Casimir bounds for Ni₄Fe₂ as a 6-site fragment of the triangular lattice

Sites 1, 6 are Fe³⁺ (s = 5/2); sites 2, 3, 4, 5 are Ni²⁺ (s = 1). H = Σ J Sᵢ·Sⱼ over 6 bonds (model values, cm⁻¹):
J = 30 on 1–2, 5–6
J = 4 on 2–3, 3–4, 3–5, 4–5
Bound E₀, the lowest of its 2916 energies, by splitting H into solvable pieces.

Bounds are rounded outwards (lower ones down, upper ones up). Gaps, the slack and its shares come from the printed numbers.

If H is a sum of pieces, E₀ is at least the sum of their lowest eigenvalues. S(A) sums the spins on the sites A, so S(A)² = Σ s(s+1) + 2Σ Sᵢ·Sⱼ. Two such spins of sizes a and b, coupled to c (written a ⊗ b → c), have S(A)·S(B) = [c(c+1) − a(a+1) − b(b+1)]/2.

Minimizing each bond, E₀ ≥ −2×30×1×(5/2 + 1) − 4×4×1×(1 + 1) = −242. That would need S₃·S(2,4,5) = −3×2 = −6, below its minimum −4.

A star is a site with some of its neighbours. A linear program shares the couplings among stars:
  4 S₅·S(3,4,6) ≥ −4×1×(9/2 + 1) = −22
  4 S₃·S(2,4) ≥ −4×1×(2 + 1) = −12
  30 S₁·S₂ ≥ −30×1×(5/2 + 1) = −105
  26 S₅·S₆ ≥ −26×1×(5/2 + 1) = −91
Pairs in several pieces get their full J: 26 + 4 = 30 on 5–6. So E₀ ≥ −22 − 12 − 105 − 91 = −230. No weights do better: ⟨Sᵢ·Sⱼ⟩ = −3.5 on 1–2, 5–6; −1 on 2–3, 3–5, 4–5; −2 on 3–4 obeys all such inequalities at this energy. But it makes S(3,4,5)² = 6 + 2×(−2 − 2×1) = −2, below its minimum 0.

Adding triangles:
  4 S₂·S(1,3) ≥ −4×1×(7/2 + 1) = −18
  2 S(3,4,5)² ≥ 0
  26 S₁·S₂ ≥ −26×1×(5/2 + 1) = −91
  30 S₅·S₆ ≥ −30×1×(5/2 + 1) = −105
Pairs in several pieces get their full J: 26 + 4 = 30 on 1–2. Subtract the squares' s(s+1) terms, 6×2 = 12. So E₀ ≥ −18 − 91 − 105 − 12 = −226.

S(A)², S(B)² and S(A)·S(B) commute, so mixed pieces are solvable too, bonded or not:
  4 S₅·S(3,4,6) + (4/7) S(3,4,6)² is least at 1 ⊗ 7/2 → 5/2: 4×(−9/2) + (4/7)×(63/4) = −9
  4 S₂·S(1,3) ≥ −4×1×(7/2 + 1) = −18
  −(8/7) S₆·S(3,4) + (10/7) S(3,4)² is least at 5/2 ⊗ 1 → 7/2: −(8/7)×(5/2) + (10/7)×2 = 0
  26 S₁·S₂ ≥ −26×1×(5/2 + 1) = −91
  26 S₅·S₆ ≥ −26×1×(5/2 + 1) = −91
Pairs in several pieces get their full J: 26 + 4 = 30 on 1–2, 5–6; 20/7 + 8/7 = 4 on 3–4; 8/7 − 8/7 = 0 on 3–6, 4–6. Subtract the squares' s(s+1) terms, 4×2 + (4/7)×(35/4) = 13. So E₀ ≥ −9 − 18 − 91 − 91 − 13 = −222.

Any state's mean energy bounds E₀ from above. A collinear state with 2, 5 down frustrates 3–4 and gives −2×75 − 3×4 + 4 = −158. In a coupled state Sᵢ acts as gᵢS(A) (projection theorem), with g = 1 at first. Joining A to B adds the energy K times the product S(A)·S(B), where K = Σ J gᵢgⱼ over the bonds between them:
  S₁ with S₂, 5/2 ⊗ 1 → 3/2: product (3.75 − 8.75 − 2)/2 = −3.5, K = 30, energy −105; g scales by (8.75 − 3.5)/3.75 = 7/5 and −2/5.
  S₅ with S₆, 1 ⊗ 5/2 → 3/2: product (3.75 − 2 − 8.75)/2 = −3.5, K = 30, energy −105; g scales by (2 − 3.5)/3.75 = −2/5 and 7/5.
  S(1,2) with S₃, 3/2 ⊗ 1 → 5/2: product (8.75 − 3.75 − 2)/2 = 1.5, K = 4×(−2/5) = −1.6, energy −2.4; g scales by (3.75 + 1.5)/8.75 = 3/5 and 2/5.
  S(1,2,3) with S₄, 5/2 ⊗ 1 → 3/2: product (3.75 − 8.75 − 2)/2 = −3.5, K = 4×(2/5) = 1.6, energy −5.6; g scales by (8.75 − 3.5)/3.75 = 7/5 and −2/5.
  S(1,2,3,4) with S(5,6), 3/2 ⊗ 3/2 → 3: product (12 − 3.75 − 3.75)/2 = 2.25, K = 4×(−2/5)×(14/25) + 4×(−2/5)×(−2/5) = −0.256, energy −0.576.
So E₀ ≤ −2×105 − 2.4 − 5.6 − 0.576 = −218.576, with S = 3.

method | certified E₀ | relative gap to −219.85
6 bonds | ≥ −242.00 | 10%
+ 10 stars | ≥ −230.00 | 4.6%
+ 1 triangle | ≥ −226.00 | 2.8%
5 pieces as above | ≥ −222.00 | 0.98%
SDP, ⟨O†O⟩ ≥ 0 for O linear in the spins (15 moments, <0.1 s) | ≥ −271.00 | 23%
SDP, O quadratic (135 moments, <0.1 s) | ≥ −220.12 | 0.12%
collinear | ≤ −158.00 | 28%
coupled | ≤ −218.57 | 0.58%
diagonalization (blocks ≤ 74, <0.1 s) | −219.86 to −219.85 | 0

Uncertified ⟨Sᵢ·Sⱼ⟩ in the ground state (coupled state in brackets): −3.49 (−3.50) on 1–2, −0.66 (−0.60) on 2–3, −1.64 (−1.40) on 3–4, −0.24 (−0.50) on 3–5, −0.01 (0.36) on 4–5, −3.50 (−3.50) on 5–6. The last split's slack, −219.85 + 222 = 2.15, divides among its pieces by how far their means in that state (from unrounded correlations) exceed their minima:
piece | mean | minimum | share
4 S₂·S(1,3) | −16.615 | −18 | 64%
4 S₅·S(3,4,6) + (4/7) S(3,4,6)² | −8.705 | −9 | 14%
26 S₁·S₂ | −90.80 | −91 | 9%
−(8/7) S₆·S(3,4) + (10/7) S(3,4)² | 0.19 | 0 | 9%
26 S₅·S₆ | −90.926 | −91 | 3%
Rounding makes the shares total 99%.

Diagonalization finds S = 3 for the ground state. It puts other total spins, led by 2, above −219.63, so at least 0.22 cm⁻¹ higher.